Barta's bound for the XXZ model on a ring of 16

For 16 spins 1/2, H = Σ (SᵢˣSⱼˣ + SᵢʸSⱼʸ + 2 SᵢᶻSⱼᶻ) over 16 bonds: 1–2, 1–16, 2–3, 3–4, 4–5, 5–6, 6–7, 7–8, 8–9, 9–10, 10–11, 11–12, 12–13, 13–14, 14–15, 15–16. Bound the lowest energy E with total Sᶻ = 0, and the step from E to the lowest energy with Sᶻ = 1.

Bounds are rounded outwards (lower ones down, upper ones up) unless marked “about”, and the stars' minima are rounded down. Errors and the step's range come from the printed bounds.

Rotating the sublattice {1,3,5,7,9,11,13,15} by π about z (Marshall) makes every exchange element −1/2, so E ≥ min Hψ/ψ for any ψ > 0 on the 12,870 configurations with 8 spins down. If a counts antiparallel bonds, ψ = 1 has Hψ/ψ = 8 − 1.5a. As a is at most 16 and averages 16×2×8×8/(16×15) = 128/15, −16 ≤ E ≤ −4.800.

Take ψ = tᵃ with t = 1.65. Exchanging an antiparallel bond's spins adds −½t^(the change in a) to the diagonal energy. The worst configuration at each a:
a | configurations | down spins of the worst | Hψ/ψ
16 | 2 | {1,3,5,7,9,11,13,15} | −8 − ½(16t⁻²) ≥ −10.939
14 | 112 | {1,2,4,6,8,10,12,14} | −6 − ½(t² + 2 + 11t⁻²) ≥ −10.382
12 | 1176 | {1,2,5,6,8,10,12,14} | −4 − ½(3t² + 2 + 7t⁻²) ≥ −10.370
10 | 3920 | {1,2,5,6,9,10,12,14} | −2 − ½(5t² + 2 + 3t⁻²) ≥ −10.358
8 | 4900 | {1,2,5,6,9,10,13,14} | −½(8t²) ≥ −10.890
6 | 2352 | {1,2,3,4,7,8,11,12} | 2 − ½(6t²) ≥ −6.168
4 | 392 | {1…6,9,10} | 4 − ½(4t²) ≥ −1.445
2 | 16 | {1…8} | 6 − ½(2t²) ≥ 3.277
So E ≥ −10.939. Raising t worsens the row a = 8, and lowering it a = 16. Numerically, those values of a hold 0.083% and 36% of the true state's weight.

For comparison, a star of d bonds with Sᶻ = m has its lowest level at −Δ/4 − ½√((d+1)²/4 + (Δ² − 1)m²) if |m| ≤ (d − 1)/2, where Δ = 2 is the zz coupling. Its polarized states, at Δd/4, lie higher. H is the sum of the stars of 2 bonds around {1,3,5,7,9,11,13,15}, with the minima −0.5 − ½√(1.5² + 3×0.5²), so E ≥ −8×1.367 = −10.936.

The eigenvector certifies −9.90659 ≤ E ≤ −9.90658. Barta's and Rayleigh's bounds, each optimized, with parameters counted after symmetry and errors relative to that upper end:
  tᵃ (1 parameter): −10.929 (10%) and −9.499 (4.1%)
  + pairs at distance 2 (2 parameters): −10.929 (10%) and −9.576 (3.3%)
  + all pairs (7 parameters): −10.094 (1.9%) and −9.882 (0.25%)
Rayleigh's best t is about 2.272, and at its unrounded value Barta's bound is about −20.7.

With 7 spins down, such functions give [−9.371, −9.2132]. So by them alone the step lies between −9.371 + 9.882 = 0.511 and −9.2132 + 10.094 = 0.8808. That sector's eigenvector certifies [−9.22068, −9.22067], and the two eigenvectors narrow the difference to [0.6859, 0.68592].